Barta's bound for the Heisenberg model on a 15-site fragment of the honeycomb lattice

For 15 spins 1/2, H = Σ Sᵢ·Sⱼ over 17 bonds: 1–2, 1–3, 2–4, 3–5, 4–6, 5–6, 5–7, 6–8, 7–10, 8–9, 8–11, 10–11, 10–12, 11–13, 12–14, 13–15, 14–15. Bound the lowest energy E with total Sᶻ = 1/2, and the step from E to the lowest energy with Sᶻ = 3/2.

Bounds are rounded outwards (lower ones down, upper ones up) unless marked “about”. Errors and the step's range come from the printed bounds.

Rotating the sublattice {1,4,5,8,10,13,14} by π about z (Marshall) makes every exchange element −1/2, so E ≥ min Hψ/ψ for any ψ > 0 on the 6435 configurations with 7 spins down. By Lieb–Mattis the ground state has spin (8 − 7)/2 = 1/2, so E is its energy. If a counts antiparallel bonds, ψ = 1 has Hψ/ψ = 4.25 − a. As a is at most 17 and averages 17×2×7×8/(15×14) = 136/15, −12.75 ≤ E ≤ −4.816.

Take ψ = tᵃ with t = 1.37. Exchanging an antiparallel bond's spins adds −½t^(the change in a) to the diagonal energy. The worst configuration at each a:
a | configurations | down spins of the worst | Hψ/ψ
17 | 1 | {1,4,5,8,10,13,14} | −4.25 − ½(7t⁻² + 6t⁻³ + 4t⁻⁴) ≥ −7.850
16 | 1 | {2,3,6,7,11,12,15} | −3.75 − ½(8t⁻² + 6t⁻³ + 2t⁻⁴) ≥ −7.332
15 | 20 | {1,4,5,9,10,13,14} | −3.25 − ½(t² + 2t⁻¹ + 8t⁻² + 4t⁻³) ≥ −7.828
14 | 50 | {1,4,5,8,10,11,14} | −2.75 − ½(t³ + 2 + 2t⁻¹ + 5t⁻² + 3t⁻³ + t⁻⁴) ≥ −7.823
13 | 189 | {1,4,6,8,10,13,14} | −2.25 − ½(t⁴ + 3 + t⁻¹ + 5t⁻² + 2t⁻³ + t⁻⁴) ≥ −7.740
12 | 450 | {2,3,6,8,10,11,14} | −1.75 − ½(t³ + t² + t + 2 + 3t⁻¹ + 4t⁻²) ≥ −7.820
11 | 842 | {1,3,4,8,10,11,14} | −1.25 − ½(2t³ + t + 4 + 2t⁻¹ + 2t⁻²) ≥ −7.770
10 | 1130 | {1,4,6,8,10,11,14} | −0.75 − ½(t⁴ + t³ + t² + t + 3 + t⁻¹ + 2t⁻²) ≥ −7.819
9 | 1229 | {1,2,7,8,10,11,14} | −0.25 − ½(2t³ + 3t² + t + 2 + t⁻²) ≥ −7.589
8 | 1078 | {1,3,4,10,11,12,13} | 0.25 − ½(t⁴ + 2t³ + 2t² + t + 1 + t⁻²) ≥ −7.412
7 | 796 | {1,2,3,8,10,11,12} | 0.75 − ½(3t³ + 3t² + 1) ≥ −6.423
6 | 446 | {1,2,7…11} | 1.25 − ½(t⁴ + 3t³ + 2t²) ≥ −6.246
5 | 157 | {2,4,5,6,7,10,12} | 1.75 − ½(2t⁴ + t³ + 2t²) ≥ −4.936
4 | 38 | {1,2,3,5,7,10,12} | 2.25 − ½(2t⁴ + 2t²) ≥ −3.150
3 | 6 | {1,2,3,4,6,8,9} | 2.75 − ½(t⁴ + t² + t) ≥ −0.635
2 | 2 | {1…7} | 3.25 − ½(t⁴ + t³) ≥ 0.202
So E ≥ −7.850. Raising t worsens the row a = 12, and lowering it a = 17. Numerically, those values of a hold 17% and 9.2% of the true state's weight.

For comparison, H is the sum of the stars of 2 and 3 bonds around {1,4,5,8,10,13,14}, with the minima −(2 + 2)/4 and −(3 + 2)/4, so E ≥ −4×1 − 3×1.25 = −7.75.

The eigenvector certifies −7.04711 ≤ E ≤ −7.04710. Barta's and Rayleigh's bounds, each optimized, with parameters counted after symmetry and errors relative to that upper end:
  tᵃ (1 parameter): −7.836 (11%) and −6.700 (4.9%)
  a factor per bond and site (17 parameters, 0.1 s): −7.531 (6.9%) and −6.810 (3.4%)
  + pairs at distance 2 (30 parameters, 0.2 s): −7.428 (5.4%) and −6.917 (1.8%)
  + all pairs (56 parameters, 1 s): −7.299 (3.6%) and −7.012 (0.50%)
Rayleigh's best t is about 1.585, and at its unrounded value Barta's bound is about −10.9.

With 6 spins down, such functions give [−6.74, −6.429]. So by them alone the step lies between −6.74 + 7.012 = 0.272 and −6.429 + 7.299 = 0.87. That sector's eigenvector certifies [−6.45404, −6.45403], and the two eigenvectors narrow the difference to [0.59306, 0.59308].